Ground-state phase diagram of the 4-state Potts model on the honeycomb lattice

The infinite honeycomb lattice consists of the integer points (x, y) with x − y not divisible by 3, with metric R² = x² + xy + y². Each site has one of 4 colours s, and H = Σ J δ(sᵢ, sⱼ), counting each pair once, with couplings labelled by symmetry class.

class | R² | example | pairs per site
1 | 1 | (1,0) to (0,1) | 3/2
3 | 4 | (−1,0) to (1,0) | 3/2
4 | 7 | (−2,0) to (0,1) | 3

Bound the ground-state energy per site, E₀, for all real J₁, J₃ and J₄.

With spatial averages P = ⟨δ(sᵢ, sⱼ)⟩, the energy per site is E = (3/2)J₁P₁ + (3/2)J₃P₃ + 3J₄P₄. An inequality that holds in every state of a small cluster can be averaged over all the cluster's symmetry images. That makes it a linear constraint on these moments in any configuration, periodic or not. Below, a, b, c, … are the values on a cluster's sites, in order, and brackets give the classes of their pairs.

On the 4-site cluster a (0,−1), b (1,0), c (2,0), d (0,1) [bc, bd in class 1; ab, cd in a further class 2, with R² = 3; ad in 3; ac in 4], weights 1, −1, 1, 1 give ⟨Σ N²⟩ = 4 − 4P₁ + 2P₃ + 2P₄ ≥ 1+1, or L₁ = 1 − 2P₁ + P₃ + P₄ ≥ 0. Here N is the total weight of the sites of one colour, and 4 integers with a given sum have the least Σ N² when as equal as possible.
On the 4-site cluster a (1,0), b (2,0), c (3,1), d (0,2) [ab in 1; ad, bc in 2; bd in 3; ac, cd in 4], weights 1, 1, −1, 1 give ⟨Σ N²⟩ = 4 + 2P₁ + 2P₃ − 4P₄ ≥ 1+1, or L₂ = 1 + P₁ + P₃ − 2P₄ ≥ 0.
On the parallelogram a (2,0), b (1,0), c (0,1), d (−1,1) [ab, bc, cd in 1; da in 4], one of a = b, b = c, c = d, d ≠ a must fail. Their failure rates obey 3(1 − P₁) + (P₄) ≥ 1, or L₃ = 2 − 3P₁ + P₄ ≥ 0.
On a (0,2), b (0,1), c (1,0), d (2,0) [ab, bc, cd in 1; da in 3], one of a = b, b = c, c = d, d ≠ a must fail. Their failure rates obey 3(1 − P₁) + (P₃) ≥ 1, or L₄ = 2 − 3P₁ + P₃ ≥ 0.
On a (1,0), b (3,1), c (0,2), d (−1,0) [da in 3; ab, bc, cd in 4], one of a = b, b = c, c = d, d ≠ a must fail. Their failure rates obey 3(1 − P₄) + (P₃) ≥ 1, or L₅ = 2 + P₃ − 3P₄ ≥ 0.
On a (1,0), b (2,0), c (−1,1), d (0,2), e (1,2) [ab, de in 1; ac, ad, be, cd in 2; ae, bd in 3; bc, ce in 4], weights −1, 1, 1, −1, 1 give ⟨Σ N²⟩ = 5 − 4P₁ − 4P₃ + 4P₄ ≥ 1, or L₆ = 1 − P₁ − P₃ + P₄ ≥ 0.
On a (1,−1), b (1,0), c (2,0), d (−1,1), e (0,2) [ab, bc in 1; ac, bd, be, de in 2; ad, ce in 3; ae, cd in 4], weights 1, 1, 1, −1, −1 give ⟨Σ N²⟩ = 5 + 4P₁ − 4P₃ − 4P₄ ≥ 1, or L₇ = 1 + P₁ − P₃ − P₄ ≥ 0.
On (1,0), (3,1), (0,2) [ac in 2; ab, bc in 4], weights 1, −1, 1 give ⟨Σ N²⟩ = 3 − 4P₄ + 2P₂ ≥ 1, or 1 − 2P₄ + P₂ ≥ 0. On a (1,0), b (2,0), c (3,1), d (0,2), e (1,3) [ab in 1; ad, bc, de in 2; bd, ce in 3; ac, be, cd in 4; ae in a further class 5, with R² = 9], weights 1, 1, −1, 1, −1 give ⟨Σ N²⟩ = 5 + 2P₁ + 4P₃ − 6P₄ − 2P₂ − 2P₅ ≥ 1, or 2 + P₁ + 2P₃ − 3P₄ − P₂ − P₅ ≥ 0. On a (0,−1), b (−1,0), c (1,0), d (2,0), e (0,2) [ab, cd in 1; ac, ce in 2; bc, de in 3; ad, be in 4; ae, bd in 5], weights −1, 1, 1, 1, −1 give ⟨Σ N²⟩ = 5 − 4P₄ − 4P₂ + 4P₅ ≥ 1, or 1 − P₄ − P₂ + P₅ ≥ 0. Adding these three with weights 2, 1 and 1 cancels P₂ and P₅ and leaves L₈ = 5 + P₁ + 2P₃ − 8P₄ ≥ 0.
On (1,0), (3,1), (0,2) [ac in 2; ab, bc in 4], weights 1, −1, 1 give ⟨Σ N²⟩ = 3 − 4P₄ + 2P₂ ≥ 1, or 1 − 2P₄ + P₂ ≥ 0. On (1,−1), (−2,0), (0,2) [ab, ac in 4; bc in a further class 6, with R² = 12], weights −1, 1, 1 give ⟨Σ N²⟩ = 3 − 4P₄ + 2P₆ ≥ 1, or 1 − 2P₄ + P₆ ≥ 0. On a (0,−1), b (−1,0), c (1,0), d (2,0), e (0,2) [ab, cd in 1; ac, ce in 2; bc, de in 3; ad, be in 4; ae, bd in 5], weights −1, 1, 1, 1, −1 give ⟨Σ N²⟩ = 5 − 4P₄ − 4P₂ + 4P₅ ≥ 1, or 1 − P₄ − P₂ + P₅ ≥ 0. On a (−1,0), b (2,0), c (−1,1), d (0,2), e (1,2) [ac, de in 1; be, cd in 2; bd in 3; ad, bc, ce in 4; ab in 5; ae in 6], weights −1, 1, −1, 1, 1 give ⟨Σ N²⟩ = 5 + 4P₁ + 2P₃ − 6P₄ − 2P₅ − 2P₆ ≥ 1, or 2 + 2P₁ + P₃ − 3P₄ − P₅ − P₆ ≥ 0. Adding these four cancels P₂, P₅ and P₆ and leaves L₉ = 5 + 2P₁ + P₃ − 8P₄ ≥ 0.
On a (1,0), b (2,0), c (−1,1), d (3,1), e (0,2), f (1,2), with [ab] for δ(a, b), add these lines, whose means follow the arrows:
  4([ab] + [ef]) → 8P₁
  4([af] + [be]) → 8P₃
  −7([ad] + [bc] + [cf] + [de]) → −28P₄
  6([ae] + [bf]) − 3([ac] + [bd] + [ce] + [df]) → 0, in class 2
Over 4⁶ states the least sum is −16, so L₁₀ = 4 + 2P₁ + 2P₃ − 7P₄ ≥ 0.
On a (2,−2), b (0,−1), c (1,−1), d (3,−1), e (1,0), f (2,0), g (−1,1), k (0,1), l (2,1), m (0,2), add:
  −2([ce] + [ef] + [ek]) − 3([ac] + [bc] + [df] + [fl] + [gk] + [km]) → −24P₁
  [af] + [bk] + [cd] + [cg] + [fm] + [kl] → 6P₃
  [ak] + [bf] + [cl] + [cm] + [dk] + [fg] → 6P₄
  2([ab] + [dl] + [gm]) − ([ad] + [bg] + [cf] + [ck] + [fk] + [lm]) → 0, in class 2
Over 4¹⁰ states the least sum is −14, so L₁₁ = 7 − 12P₁ + 3P₃ + 3P₄ ≥ 0.

These, with the obvious P₁ ≥ 0, P₃ ≥ 0 and P₄ ≥ 0, enclose a polytope with 12 vertices. As E is linear, its least value at a vertex bounds E₀ from below.

vertex | k with Lₖ = 0 | P₁ | P₃ | P₄ | E
I | 3, 4, 5, 6, 7, 8, 9 | 1 | 1 | 1 | (3J₁ + 3J₃ + 6J₄)/2
II | – | 0 | 0 | 0 | 0
III | 4, 5 | 2/3 | 0 | 2/3 | J₁ + 2J₄
IV | 1, 4, 11 | 2/3 | 0 | 1/3 | J₁ + J₄
V | 2, 7, 9, 10 | 0 | 1/3 | 2/3 | (J₃ + 4J₄)/2
VI | 3, 4, 11 | 5/6 | 1/2 | 1/2 | (5J₁ + 3J₃ + 6J₄)/4
VII | 6, 7 | 0 | 1 | 0 | 3J₃/2
VIII | 1 | 1/2 | 0 | 0 | 3J₁/4
IX | 1, 3, 6, 11 | 2/3 | 1/3 | 0 | (2J₁ + J₃)/2
X | 2, 5, 8, 10 | 1/3 | 0 | 2/3 | (J₁ + 4J₄)/2
XI | 8, 9, 10 | 3/11 | 3/11 | 8/11 | (9J₁ + 9J₃ + 48J₄)/22
XII | 2 | 0 | 0 | 1/2 | 3J₄/2

Periodic structures realize these:
I: colour 1 everywhere.
II: colour 1 where x − y ≡ 2 mod 3; otherwise colour 2 (2-site cell).
III: colour 1 where x − y ≡ 1, 2 mod 6; otherwise colour 2 (4-site cell).
IV: colour 1 where x − y ≡ 1, 2 mod 9; colour 2 for 4, 5; otherwise colour 3 (6-site cell).
V: colour 1 where x − y ≡ 1, 5 mod 9; colour 2 for 2, 7; otherwise colour 3 (6-site cell).
VI: colour 1 where x − y ≡ 1, 2, 4, 5 mod 12; otherwise colour 2 (8-site cell).
VII: colour 1 at (0,1), (2,1); colour 2 at (2,0), (0,2); colour 3 at (3,1), (1,3); otherwise colour 4, with periods (2,2), (−2,4) (8-site 2×2 cell).
VIII: colour 1 where 4x − y ≡ 1, 2, 7, 22 mod 24; colour 2 for 4, 5, 8, 23; colour 3 for 10, 13, 14, 19; otherwise colour 4 (16-site cell).
IX: colour 1 at (0,−1), (1,−1), (−1,0), (1,0), (−1,1), (0,1); colour 2 at (5,0), (5,1), (0,2), (1,2), (1,3), (0,4); otherwise colour 3, with periods (3,3), (−3,6) (18-site 3×3 cell).
X: colour 1 at (1,0), (5,0), (0,1), (5,1), (0,5), (1,5); colour 2 at (0,−1), (1,−1), (2,0), (2,1), (1,3), (0,4); otherwise colour 3, with periods (3,3), (−3,6) (18-site 3×3 cell).

No structure was found for XI or XII, so the bounds do not meet everywhere. At J₁ = 2, J₃ = 2, J₄ = −1, for example, XII and X give −3/2 ≤ E₀ ≤ −1, a gap of 13% of the range of the realized vertices' energies, −1 to 3. A structure found away from the vertices narrows this gap. A realized vertex is a ground state wherever no adjacent vertex (in brackets) is lower, for example:
IV: J₄ ≥ 0 (III), J₁ + 3J₃ + 2J₄ ≥ 0 (VI), J₁ + 4J₄ ≤ 0 (VIII), J₃ ≥ 2J₄ (IX).
V: 3J₁ + 2J₃ + 2J₄ ≥ 0 (I), J₃ ≥ 2J₄ (VII), J₁ ≥ J₃ (X), 9J₁ + 4J₄ ≥ 2J₃ (XI), J₃ + J₄ ≤ 0 (XII).
VI: J₁ + 3J₃ + 6J₄ ≥ 0 (I), J₁ + 3J₃ + 2J₄ ≤ 0 (IV), J₁ + J₃ + 6J₄ ≤ 0 (IX).
VII: J₁ + 2J₄ ≥ 0 (I), J₃ ≤ 0 (II), 2J₄ ≥ J₃ (V), J₁ ≥ J₃ (IX).
VIII: J₁ ≤ 0 (II), J₁ + 4J₄ ≥ 0 (IV), J₁ + 2J₃ ≥ 0 (IX).
IX: J₁ + 2J₃ + 6J₄ ≥ 0 (I), 2J₄ ≥ J₃ (IV), J₁ + J₃ + 6J₄ ≥ 0 (VI), J₃ ≥ J₁ (VII), J₁ + 2J₃ ≤ 0 (VIII).
X: 2J₁ + 3J₃ + 2J₄ ≥ 0 (I), J₁ ≥ 0 (III), J₃ ≥ J₁ (V), 9J₃ + 4J₄ ≥ 2J₁ (XI), J₁ + J₄ ≤ 0 (XII).

The last table starts from the box in which each moment has its own range, and admits the Lₖ by cluster size. It counts the region's vertices and those that a structure realizes. The searches whose results were kept took 0.5 s.

inequalities | vertices | realized | relative volume
none | 8 | 3 | 2.32
up to 4 sites | 12 | 8 | 1.47
up to 5 sites | 12 | 9 | 1.0040
up to 6 sites | 12 | 9 | 1.0036
up to 10 sites | 12 | 10 | 1.000